Onsager's lower bound for Au⁵⁺

The gold ion Au⁵⁺ has 74 electrons and a fixed nucleus, with H = Σᵢ(−½∇ᵢ² − 79/rᵢ) + W (continuum, nonrelativistic, atomic units), where W sums 1/rᵢⱼ over 2701 pairs. Bound its lowest energy E by replacing W with a one-electron potential.

Bounds are rounded outwards (lower ones down, upper ones up). Gaps and percentages come from the printed numbers.

The Hartree–Fock determinant [Xe] 4f¹⁴ 5d⁶ ⁵D gives E ≤ −17859. Its repulsion, 6642, is a spherical Hartree energy of 6978 less X = 336 for exchange and self-interaction. Dropping W leaves hydrogenic shells with 2, 8, 18, 32 and 14 electrons, so E ≥ −79²(2/2 + 8/8 + 18/18 + 32/32 + 14/50) ≥ −26712.

Smear each electron into a unit cloud ∝ exp(−|x − xᵢ|²/s²). By Newton's theorem two clouds repel by at most 1/rᵢⱼ, and the 74 clouds minus any screening charge σ have positive Coulomb energy, a square that we drop. If σ is a sum of Gaussians with charges q and radii a,

W ≥ Σᵢu(rᵢ) − D,  u(r) = Σq erf(r/√(a² + s²))/r − 1/(√(2π)s),  D = ΣΣqq′/√(π(a² + a′²)).

The electrons are now independent, so E is at least the sum of the 74 lowest levels of −½∇² − 79/r + u, less D. One Gaussian, with q = 56.3, a = 0.22 and s = 0.064, makes u = 56.3 erf(r/√0.052496)/r − 1/(0.064√(2π)) and D = 56.3²/(0.22√(2π)) ≤ 5747.84. Sturm counts bound the levels from below, per electron: 1s² −2850.32, 2s² −520.40, 2p⁶ −517.26, 3s² −125.64, 3p⁶ −120.35, 3d¹⁰ −108.84, 4s² −43.17, 4p⁶ −39.95, 4d¹⁰ −33.25, 5s² −25.37, 5p⁶ −24.06, 4f¹⁴ −23.44, 5d⁶ −21.45, so E ≥ −13217.28 − 5747.84 ≥ −18966.

Mean radii run from 0.019 to 1.3, so let each electron take, at each r, the allowed s that makes u largest. Each row refits the parameters (the first four rows start from the later ones), and its gap is measured from −17859.

Gaussians in σ | total charge | allowed widths | E ≥ | gap | gap/X | seconds
1 | 56.3 | 0.064 | −18966 | 1107 | 3.29 | 0.6
5 | 73.97 | 0.05 | −18548 | 689 | 2.05 | 0.9
4 | 73.8 | 0.03, 0.11 | −18308 | 449 | 1.34 | 0.9
5 | 73.9 | 0.022, 0.052, 0.14 | −18247 | 388 | 1.15 | 0.9
1 | 54.9 | all | −18753 | 894 | 2.66 | 0.4
2 | 68 | all | −18245 | 386 | 1.15 | 0.4
3 | 71.1 | all | −18196 | 337 | 1.00 | 1
4 | 73.7 | all | −18185 | 326 | 0.970 | 2
5 | 73.8 | all | −18184 | 325 | 0.967 | 2

Of the first row's gap, more Gaussians alone remove 38%, free widths alone 19%, and both 71%.

With the single width 0.05, (q, a) = (0.17, 0.05), (6.4, 0.063), (15.5, 0.13), (32.2, 0.35), (19.7, 0.94) gives D ≤ 6566.33 and, per electron, the lower bounds 1s² −2787.39, 2s² −480.68, 2p⁶ −471.60, 3s² −117.30, 3p⁶ −110.20, 3d¹⁰ −94.03, 4s² −31.80, 4p⁶ −28.47, 4d¹⁰ −21.67, 5s² −12.81, 4f¹⁴ −12.31, 5p⁶ −11.72, 5d⁶ −9.94, so E ≥ −11980.88 − 6566.33 ≥ −18548.

The last row's (q, a) = (1.6, 0.018), (5.6, 0.051), (15.2, 0.13), (32.4, 0.35), (19, 0.91) gives D ≤ 6920.21 (the unrounded sum of self-energies near 56.7, 245, 709, 1197, 158 and cross terms near 187, 209, 167, 37.7, 688, 579, 132, 1488, 355, 712). At a few radii, with one term for each Gaussian and the smeared electron's self-energy last, adding the terms as rounded:

r | best s | u(r) | screened charge 79 − ru
0.01 | 0.013 | 76 + 119 + 131 + 104 + 24 − 31 = 423 | 74.8
0.03 | 0.018 | 48 + 106 + 128 + 104 + 24 − 22 = 388 | 67.4
0.1 | 0.039 | 16.0 + 54.5 + 106.8 + 101.1 + 23.4 − 10.2 = 291.6 | 49.8
0.3 | 0.091 | 5.3 + 18.7 + 50.3 + 82.0 + 22.6 − 4.4 = 174.5 | 26.7
1 | 0.32 | 1.60 + 5.60 + 15.20 + 32.31 + 16.29 − 1.25 = 69.75 | 9.3
3 | 1.2 | 0.53 + 1.87 + 5.06 + 10.79 + 6.30 − 0.33 = 24.22 | 6.3

Its lowest levels, beside those of the bare nucleus:

subshell | electrons | −79²/2n² | level ≥ | running sum
1s | 2 | −3121 | −2713.23 | −5426.46
2s | 2 | −780 | −459.49 | −6345.44
2p | 6 | −780 | −443.47 | −9006.26
3s | 2 | −347 | −111.19 | −9228.64
3p | 6 | −347 | −103.33 | −9848.62
3d | 10 | −347 | −88.27 | −10731.32
4s | 2 | −195 | −26.62 | −10784.56
4p | 6 | −195 | −23.14 | −10923.40
4d | 10 | −195 | −16.61 | −11089.50
4f | 14 | −195 | −7.74 | −11197.86
5s | 2 | −125 | −6.52 | −11210.90
5p | 6 | −125 | −5.32 | −11242.82
5d | 6 | −125 | −3.33 | −11262.80

So E ≥ −11262.80 − 6920.21 ≥ −18184, and the gap of 325 is 1.8% of the upper bound's size and 4.9% of the repulsion. Deleting each Gaussian in turn, without refitting, costs 59, 342, 1103, 1616 and 182.

Evaluating each step in the determinant splits the gap (uncertified):

source | first row | last row
smearing | 449 | 140
square: clouds about their spherical mean | 256 | 180
square: that mean minus σ | 316 | 1
the rest: orbital relaxation, mesh and rounding | 86 | 4

The hole energy, u minus the potential of σ, stands in for exchange. Per electron:

orbital | ⟨r⟩ | s there | exchange | hole energy | ratio
1s | 0.019 | 0.015 | −27.7 | −42.2 | 1.5
2s | 0.081 | 0.033 | −11.4 | −19.9 | 1.7
2p | 0.068 | 0.030 | −11.3 | −22.0 | 1.9
3s | 0.20 | 0.064 | −5.74 | −10.4 | 1.8
3p | 0.19 | 0.062 | −5.61 | −11.0 | 2.0
3d | 0.17 | 0.057 | −5.44 | −11.6 | 2.1
4s | 0.45 | 0.13 | −3.03 | −5.47 | 1.8
4p | 0.45 | 0.13 | −2.87 | −5.48 | 1.9
4d | 0.46 | 0.13 | −2.58 | −5.34 | 2.1
4f | 0.48 | 0.14 | −2.09 | −4.93 | 2.4
5s | 1.0 | 0.32 | −1.09 | −2.23 | 2.0
5p | 1.1 | 0.36 | −0.942 | −2.07 | 2.2
5d | 1.3 | 0.43 | −0.717 | −1.66 | 2.3

Summed over the determinant's electrons, hole energies overshoot exchange by 29, 81, 103, 88 and 15 in shells n = 1, 2, 3, 4 and 5. The gap is 109 times the 5d orbital's binding energy, 2.97, far too coarse for ionization energies.